Glauber dynamics of the Ising antiferromagnet in a field on the triangular lattice with a site on every edge

Every site of the triangular lattice with a site on every edge (each corner site has 6 neighbours; each edge site has 2 neighbours) has a spin + or −. A configuration's weight has a factor 2/3 per bond with equal spins and 2 per +. At rate 1 each site is redrawn given the rest. Bound the generator's least nonzero decay rate Δ, for all large periodic systems whose sides are multiples of 6 cells.

All bounds and ranges are rounded outwards (lower limits down, upper ones up). The percentage width comes from the printed bounds.

Dobrushin's bound. A one-site difference between two coupled copies heals at rate 1. It spreads to a neighbour no faster than its influence, the total variation by which it changes that neighbour's law. So Δ ≥ 1 − Σ influence. Throughout, outside neighbours are treated as independent, even if shared or adjacent, which only adds cases. A site's law, as one neighbour (the partner) changes, with one row for each value of its odds:
other neighbours | odds +:− without the partner | P(+) if the partner is +, − | influence (decimals rounded up)
corner site:
+++++ | 64:243 | 128/857, 32/113 | 0.1339
++++− | 16:27 | 32/113, 8/17 | 360/1921
+++−− | 4:3 | 8/17, 2/3 | 10/51
++−−− | 3:1 | 2/3, 9/11 | 5/33
+−−−− | 27:4 | 9/11, 81/89 | 90/979
−−−−− | 243:16 | 81/89, 729/761 | 0.0479
edge site:
+ | 4:3 | 8/17, 2/3 | 10/51
− | 3:1 | 2/3, 9/11 | 5/33
Here weighting corner and edge sites 7:4 multiplies each term by the neighbour's weight over the site's, and 1 − max((24/7)·10/51, (7/2)·10/51) gives Δ ≥ 16/51.

Pairs. Minus the generator is a sum H of projectors hₓ = 1 − (conditional average over site x), which commute unless adjacent, so H² ≥ H + Σ{h,h′} over bonds. Also {h,h′} ≥ −c(th + h′/t) for any t > 0, with c the two sites' maximal correlation given the rest. The largest distinct values:
their odds without each other | joint weights | c²
4:3, 4:3 | [[16,18], [18,9]] | 180²/(34·27·34·27) = 100/2601
So the largest c equals the largest influence, and this gains nothing on Dobrushin.

The coefficient of h may depend on the other sites, which h leaves alone. An exact check shows {h,h′} + ah + a′h′ ≥ 0 with these a, listed by the site's odds without its partner, for partner +, −:
corner site: 64:243 → 0.11, 0.05; 16:27 → 0.12, 0.1; 4:3 → 0.11, 0.13; 3:1 → 0.08, 0.14; 27:4 → 0.04, 0.13; 243:16 → 0.02, 0.11
edge site: 4:3 → 0.31, 0.38; 3:1 → 0.25, 0.31
Over its bonds, a site's a add up, for example, to 0.05 + 5·0.12 = 0.65 amid +++++− (corner); 2·0.1 + 4·0.11 = 0.64 amid ++++−− (corner); 3·0.13 + 3·0.08 = 0.63 amid +++−−− (corner); 4·0.14 + 2·0.04 = 0.64 amid ++−−−− (corner); 5·0.13 + 0.02 = 0.67 amid +−−−−− (corner); 2·0.31 = 0.62 amid ++ (edge); 0.38 + 0.25 = 0.63 amid +− (edge); 2·0.31 = 0.62 amid −− (edge). The largest possible sum is 0.67, so Δ ≥ 0.33.

Clusters. A semidefinite program shares the products in H² among the bonds and the connected sets of k sites, so that each set's Σb{h,h′} + Σah is ≥ 0 for every boundary. Then Δ ≥ 1 − Σa, summed over the sets that contain a site.
k | shapes | boundary cases | Δ ≥ (each a constant) | Δ ≥ (each a depends on the neighbours) | unknowns in the latter | seconds
2 | 1 | 12 | 0.320 | 0.384 | 16 | 0.02
3 | 2 | 48 | 0.357 | 0.394 | 54 | 0.08
4 | 2 | 88 | 0.365 | 0.398 | 84 | 0.5
5 | 4 | 259 | 0.373 | 0.400 | 158 | 11
Without the positive products of non-neighbours, k = 5 gives 0.391.

Upper bound. Δ ≤ ⟨H²⟩/⟨H⟩ for any test function. Take Σεₓuₓ, with u = 1, −1 on +, − and ε alternating in sign, of size 2:1 on corner and edge sites. With dₓ = hₓuₓ, the ratio is 1 + 2Σ_bonds Re(ε*ε′)⟨dd′⟩/Σ_sites |ε|²⟨d²⟩. Each average lies between its extremes over all boundary conditions of a surrounding patch:
patch | ⟨d²⟩ corner | ⟨d²⟩ edge | ⟨dd′⟩ | Δ ≤
8 sites (0.01 s) | 0.782 to 0.82 | 0.747 to 0.939 | 0.127 to 0.159 | 0.501
10 sites (0.02 s) | 0.785 to 0.819 | 0.763 to 0.922 | 0.129 to 0.155 | 0.488
14 sites (0.03 s) | 0.79 to 0.817 | 0.797 to 0.867 | 0.135 to 0.145 | 0.448
20 sites (0.7 s) | 0.798 to 0.815 | 0.808 to 0.863 | 0.137 to 0.144 | 0.438
Per cell, the last is 1 + (−24·0.137)/(4·0.815 + 3·0.863). So 0.400 ≤ Δ ≤ 0.438, a width of 8.7% of the upper bound.